Completing the square for Li₄H¹²⁺ as a piece of the square lattice

Nuclei 1–5, of charges 3, 3, 1, 3, 3, are fixed in the xy plane at (0,1), (1,0), (1,1), (1,2) and (2,1). An electron in ℝ³, at distances r₁, …, r₅ from them, has H = −½Δ − 3/r₁ − 3/r₂ − 1/r₃ − 3/r₄ − 3/r₅ in atomic units. We bound its ground energy E from below by an inequality that holds point by point.

Bounds are rounded outwards (lower ones down, upper ones up). Gaps, and the percentages of them closed, come from the printed numbers.

For any real vector field F, ‖∇ψ + Fψ‖² ≥ 0 shows that E is at least the infimum of W = V + ½div F − ½|F|², V being H's potential. With unit vectors uᵢ pointing away from the nuclei, div uᵢ = 2/rᵢ. So F = 3u₁ + 3u₂ + u₃ + 3u₄ + 3u₅ cancels V exactly, but reaches |F| = 13 far away and proves only E ≥ −84.5.

The point group D₄h makes the sites within {1,2,4,5} equivalent. The distances are
site | to 1 | to 2 | to 3 | to 4 | to 5
1 | 0 | 1.41 | 1 | 1.41 | 2
3 | 1 | 1 | 0 | 1 | 1

Keep those cusps but let F = Σ fᵢuᵢ weaken with tᵢ = rᵢ/(rᵢ + 1). Then V + ½div F = Σ [(fᵢ − Zᵢ)/rᵢ + ½uᵢ·∇fᵢ], Zᵢ being the charges. Tuning the coefficients, and then searching among round ones nearby, gives
f₁ = 3 − 6t₁ − 13t₁² + 7t₁(t₂+t₄) + 5.5t₁t₃ − 5.5t₁t₅,
f₃ = 1 − 2t₃ − 4t₃² + 4.5t₃(t₁+t₂+t₄+t₅),
and the others by symmetry. Far away every t is 1, so Σ fᵢ = 4×(−2) + 13 = 5 and W = −12.5. At some nearer points, in floating point, with W from the two rounded columns before it:
point | all tᵢ | all fᵢ | V + ½div F | ½F² | W
midway 1–3 | 0.33 0.53 0.33 0.53 0.60 | 1.53 −0.91 2.87 −0.91 −0.85 | −12.229 | 0.049 | −12.278
midway 1–2 | 0.41 0.41 0.41 0.61 0.61 | 0.81 0.81 3.31 −1.15 −1.15 | −11.178 | 0.787 | −11.965
1 beyond 1, seen from the centroid | 0.50 0.69 0.67 0.69 0.75 | 1.36 −1.40 5.78 −1.40 −0.87 | −4.614 | 7.106 | −11.720
At a nucleus W stays finite, but can depend on the direction of approach: −10.50 ± 1.90 at 1 and −12.50 at 3. The lowest value that a search finds is −13.104, at the distances 1.4, 2.0, 1.0, 0.36, 1.4 from the nuclei. Points prove nothing between them, so interval arithmetic covers space, up to symmetry, with about 40000 boxes, and proves W ≥ −13.11 in all of them and beyond. Hence E ≥ −13.11.

W is concave in the coefficients, so tuning them is a convex problem. The proved floors below come from unrounded coefficients, tuned with a penalty on their size and a margin far away to spare boxes; the last column is the optimum without those, on sample points and uncertified. If ten million boxes give no proof, the penalty is raised, and the table counts only the last try. Gaps are measured from the top of −12.517 ≤ E ≤ −12.497, which 20 Sturmian shells give in 1.7 s.
terms in fᵢ | coefficients | E ≥ | gap/(−E) | boxes | time | optimum
tᵢ | 2 | −18.5 | 48% | 2000 | 0.9 s | −18.4
up to tᵢ² | 4 | −15.7 | 26% | 50000 | 0.6 s | −15.6
up to tᵢ⁴ | 8 | −14.2 | 14% | 100000 | 1.0 s | −14.1
up to tᵢ², tᵢtⱼ | 8 | −12.83 | 2.7% | 700000 | 4.2 s | −12.82
up to tᵢ³, tᵢtⱼ | 10 | −12.76 | 2.1% | 800000 | 5.5 s | −12.74
up to tᵢ⁴, tᵢtⱼ, tᵢ²tⱼ, tᵢtⱼ² | 20 | −12.609 | 0.90% | 4000000 | 21 s | −12.589

From the optimum −15.6, two more powers of tᵢ close 48% of the gap, and the products tᵢtⱼ instead close 90%. Leaving out one product and its symmetric partners lowers the optimum −12.82 to −13.11 for t₁t₂ (1.41 apart), −13.08 for t₁t₃ (1 apart) and −13.06 for t₁t₅ (2 apart).